The Ising ferromagnet in a field on a two-dimensional net with coordination 2, 4 and 6, from its Lee–Yang zeros

The infinite net has sites A, B, C and D in each cell (r₁,r₂). The bonds are A–C, A–C(0,−1), A–D, A–D(0,−1), B–D, B–D(0,−1), C–D, C–D(−1,0) and their translates, where a bare letter means cell 0. Relative to all spins up, each bond of unlike spins has weight u = e^(−2βJ) = 2/3, and each down spin z = e^(−2βh) = 1/2. Bound p = lim (ln Z)/N per site.

Bounds are rounded outwards (lower ones down, upper ones up), and the table's gaps come from the printed numbers.

By Lee and Yang all zeros lie at z = e^(iθ), so p is the mean of g(x) = ½ ln(1/4 + (1/2)x) over x = 2 − 2cos θ in [0, 4], and g's derivatives alternate in sign. The cluster expansion p = Σ bₖzᵏ gives cₖ = ⟨cos kθ⟩ = −k bₖ, and then ⟨x⟩ = 2 − 2c₁, ⟨x²⟩ = 6 − 8c₁ + 2c₂, and so on.

A cell has one site of coordination 2, two sites of coordination 4 and one site of coordination 6, eight bonds, two triangles and two four-rings. Expanding the density of down spins on Weitz's tree of self-avoiding walks gives, per cell of four sites:
4b₁ = u² + 2u⁴ + u⁶, so c₁ = −169/729
4b₂ = −(1/2)u⁴ + 4u⁶ − u⁸ − 4u¹⁰ − (1/2)u¹², so c₂ ≈ −0.07008
4b₃ = (4/3)u⁶ + 8u⁸ − 12u¹⁰ − (40/3)u¹² + 11u¹⁴ + 6u¹⁶ + (1/3)u¹⁸, so c₃ ≈ −0.1240
4b₄ = (27/4)u⁸ + 7u¹⁰ − 48u¹² − 22u¹⁴ + (189/2)u¹⁶ + 7u¹⁸ − 38u²⁰ − 8u²² − (1/4)u²⁴, so c₄ ≈ −0.07555
4b₅ = 4u⁸ + (46/5)u¹⁰ + 6u¹² − 189u¹⁴ + 84u¹⁶ + 466u¹⁸ − (1248/5)u²⁰ − 343u²² + 114u²⁴ + 89u²⁶ + 10u²⁸ + (1/5)u³⁰, so c₅ ≈ −0.05747
4b₆ = u⁸ + 10u¹⁰ + (118/3)u¹² − 135u¹⁴ − 509u¹⁶ + (2827/3)u¹⁸ + 1549u²⁰ − 2623u²² − (3964/3)u²⁴ + 2285u²⁶ + (1015/2)u²⁸ − (1690/3)u³⁰ − 171u³² − 12u³⁴ − (1/6)u³⁶, so c₆ ≈ −0.02331
The next cₖ are about −0.0131, 0.0185, 0.0225, 0.0256.

For k = 0, 1, …, the moments mₖ = ⟨xᵏ⟩ begin 1, 1796/729, 4099766/531441, then about 26.3618, 93.8733, 342.314. The means of (4 − x)xᵏ begin 1120/729, 1137370/531441, then about 4.49590, 11.5741, 33.1791. These means, and the rules and series below, use the unrounded cₖ.

A Gauss, Radau or Lobatto rule replaces the spectrum by a few weighted nodes with the same moments up to order K, fixing none, one or both ends of x's range as nodes. The others are the roots of a polynomial that is orthogonal under the weight which vanishes at those ends. The rule integrates a Hermite interpolant of g, whose remainder has one sign, so rules with a node at 0 give lower bounds and the others upper bounds.
K = 1: Lobatto gives (280/729) g(0) + (449/729) g(4) ≈ −0.2662 + 0.2497, so p ≥ −0.017.
   Gauss gives g(1796/729), so p ≤ 0.197.
K = 2: Radau gives 0.2132 g(0) + 0.7868 g(3.131) ≈ −0.1478 + 0.2346, so p ≥ 0.086.
   Radau gives 0.5893 g(1.393) + 0.4107 g(4) ≈ −0.016 + 0.167, so p ≤ 0.151.
K = 3: Lobatto gives 0.1294 g(0) + 0.5364 g(2.101) + 0.3342 g(4) ≈ −0.090 + 0.070 + 0.136, so p ≥ 0.116.
   Gauss, from the roots of x² − 4.4722x + 3.3035, gives 0.4127 g(0.9335) + 0.5873 g(3.539) ≈ −0.0687 + 0.2064, so p ≤ 0.138.
K = 4: Radau, from the roots of x² − 5.13529x + 5.37982, gives 0.08229 g(0) + 0.410141 g(1.46629) + 0.50757 g(3.6690) ≈ −0.05704 − 0.00349 + 0.18641, so p ≥ 0.1258.
   Radau, from the roots of x² − 3.5066x + 1.9584, gives 0.3119 g(0.6971) + 0.4252 g(2.810) + 0.2629 g(4) ≈ −0.0800 + 0.1071 + 0.1066, so p ≤ 0.1337.

Gaps are relative to the last row's midpoint, p ≈ 0.131, and K = 9 is skipped.
K | p ≥ | p ≤ | gap/p
5 | 0.1293 | 0.1323 | 2.3%
6 | 0.1306 | 0.1318 | 0.92%
7 | 0.13111 | 0.13156 | 0.34%
8 | 0.13130 | 0.13149 | 0.15%
10 | 0.131415 | 0.131445 | 0.023%
These rules and 10 exact moments took 3 s. Up to K = 1 the lower rules don't beat the trivial p ≥ 0. The cluster expansion begins with about 0.1159 + 0.008760 + 0.005168 + 0.001180 ≈ 0.1310. Over a range of z, K = 8 gives:
z | p ≥ | p ≤
1/10 | 0.023576 | 0.023577
1/4 | 0.060877 | 0.060879
1/2 | 0.13130 | 0.13149
3/4 | 0.2163 | 0.2205
9/10 | 0.269 | 0.287

The magnetization is M = ⟨(3/4)/(1/4 + (1/2)x)⟩. That function's derivatives have the opposite signs, so the K = 10 rules swap sides and give 0.68835 ≤ M ≤ 0.68892. Using only |cₖ| ≤ 1 beyond order 10 would leave a gap of 0.00016 in p, 5.3 times the one in the row K = 10.